Testing eleven moments of four fermion modes

The c are fermion operators, and n = c†c. Does any state have these means?
  (a) ⟨n₁⟩ = 0.9, ⟨n₂⟩ = 0.2, ⟨n₃⟩ = 0.5, ⟨n₄⟩ = 0.2, ⟨n₁n₂⟩ = 0.2, ⟨n₂n₄⟩ = 0, ⟨n₃n₄⟩ = 0.1, ⟨c†₃c₄⟩ = 0.2, ⟨n₃c†₁c₂⟩ = 0, ⟨n₃c†₂c₄⟩ = −0.2, ⟨c†₁c†₃c₄c₂⟩ = 0
  (b) ⟨n₁⟩ = 0.5, ⟨n₂⟩ = 0.7, ⟨n₃⟩ = 0.3, ⟨n₄⟩ = 0.4, ⟨n₁n₂⟩ = 0.3, ⟨n₂n₄⟩ = 0.1, ⟨n₃n₄⟩ = 0.1, ⟨c†₃c₄⟩ = 0.1, ⟨n₃c†₁c₂⟩ = 0.1, ⟨n₃c†₂c₄⟩ = 0.2, ⟨c†₁c†₃c₄c₂⟩ = −0.2
  (c) ⟨n₁⟩ = 0.7, ⟨n₂⟩ = 0.45, ⟨n₃⟩ = 0.15, ⟨n₄⟩ = 0.7, ⟨n₁n₂⟩ = 0.2, ⟨n₂n₄⟩ = 0.2, ⟨n₃n₄⟩ = 0.05, ⟨c†₃c₄⟩ = 0.05, ⟨n₃c†₁c₂⟩ = 0.05, ⟨n₃c†₂c₄⟩ = −0.05, ⟨c†₁c†₃c₄c₂⟩ = −0.1
  (d) ⟨n₁⟩ = 0.98, ⟨n₂⟩ = 0.7, ⟨n₃⟩ = 0.36, ⟨n₄⟩ = 0.96, ⟨n₁n₂⟩ = 0.04, ⟨n₂n₄⟩ = 0.16, ⟨n₃n₄⟩ = 0.16, ⟨c†₃c₄⟩ = −0.5, ⟨n₃c†₁c₂⟩ = −0.2, ⟨n₃c†₂c₄⟩ = 0.2, ⟨c†₁c†₃c₄c₂⟩ = 0.2

(a) For A = x₁·c†₂c₁ + x₂·n₃ + x₃·c†₃c₄ + x₄·c†₄c₂ with real x, every state has ⟨A†A⟩ = xᵀMx ≥ 0 (the G condition). Here Mᵢⱼ is the real part of ⟨Oᵢ†Oⱼ⟩, for the operators O in A. The given means are real, so the adjoint of each operator has the same mean:
  M₁₁ = ⟨n₁⟩ − ⟨n₁n₂⟩; M₁₂ = ⟨n₃c†₁c₂⟩; M₁₃ = ⟨c†₁c†₃c₄c₂⟩; M₁₄ = 0
  M₂₂ = ⟨n₃⟩; M₂₃ = ⟨c†₃c₄⟩; M₂₄ = ⟨n₃c†₂c₄⟩
  M₃₃ = ⟨n₄⟩ − ⟨n₃n₄⟩; M₃₄ = 0
  M₄₄ = ⟨n₂⟩ − ⟨n₂n₄⟩
With the given numbers, M = [[0.7, 0, 0, 0], [0, 0.5, 0.2, −0.2], [0, 0.2, 0.1, 0], [0, −0.2, 0, 0.2]]. No principal 2 × 2 minor is negative. Completing squares,
  10xᵀMx = 7x₁² + (2x₂ + x₃)² + (x₂ − 2x₄)² − 2x₄².

The squared forms are independent, so a negative coefficient makes xᵀMx negative for some x, and no state has these means. For example, A = n₃ − 2c†₃c₄ + c†₄c₂ demands ⟨n₂⟩ + ⟨n₃⟩ + 4⟨n₄⟩ − 4⟨c†₃c₄⟩ − ⟨n₂n₄⟩ − 4⟨n₃n₄⟩ + 2⟨n₃c†₂c₄⟩ ≥ 0, but 0.2 + 0.5 + 4·0.2 − 4·0.2 − 4·0.1 + 2·(−0.2) = −0.1.

(b) With the given numbers, M = [[0.2, 0.1, −0.2, 0], [0.1, 0.3, 0.1, 0.2], [−0.2, 0.1, 0.3, 0], [0, 0.2, 0, 0.6]]. Completing squares,
  10xᵀMx = (2/3)(x₂ + 3x₄)² + (1/2)(2x₁ + x₂ − 2x₃)² + (2x₂ + x₃)² − (13/6)x₂².

No state has these means: A = −n₃ + 2c†₂c₁ + 2c†₃c₄ demands 4⟨n₁⟩ + ⟨n₃⟩ + 4⟨n₄⟩ − 4⟨c†₃c₄⟩ − 4⟨n₁n₂⟩ − 4⟨n₃n₄⟩ − 4⟨n₃c†₁c₂⟩ + 8⟨c†₁c†₃c₄c₂⟩ ≥ 0, but 4·0.5 + 0.3 + 4·0.4 − 4·0.1 − 4·0.3 − 4·0.1 − 4·0.1 + 8·(−0.2) = −0.1.

(c) With the given numbers, M = [[0.5, 0.05, −0.1, 0], [0.05, 0.15, 0.05, −0.05], [−0.1, 0.05, 0.65, 0], [0, −0.05, 0, 0.25]]. Completing squares,
  20xᵀMx = (1/5)(−x₂ + 5x₄)² + (1/10)(10x₁ + x₂ − 2x₃)² + (1/30)(9x₂ + 4x₃)² + (181/15)x₃².

No square has a negative coefficient, which proves nothing by itself. But the means are those of 2|1100⟩ + |1010⟩ + 3|1001⟩ + |0110⟩ − 2|0101⟩ + |0011⟩ (created in the order of the modes), of squared norm 20.

(d) With the given numbers, M = [[0.94, −0.2, 0.2, 0], [−0.2, 0.36, −0.5, 0.2], [0.2, −0.5, 0.8, 0], [0, 0.2, 0, 0.54]]. Completing squares,
  50xᵀMx = (1/27)(10x₂ + 27x₄)² + (5/8)(2x₁ − 5x₂ + 8x₃)² + (1/712)(178x₁ − 15x₂)² − (15809/9612)x₂².

No state has these means: A = 2n₃ + c†₃c₄ − c†₄c₂ demands ⟨n₂⟩ + 4⟨n₃⟩ + ⟨n₄⟩ + 4⟨c†₃c₄⟩ − ⟨n₂n₄⟩ − ⟨n₃n₄⟩ − 4⟨n₃c†₂c₄⟩ ≥ 0, but 0.7 + 4·0.36 + 0.96 + 4·(−0.5) − 0.16 − 0.16 − 4·0.2 = −0.02.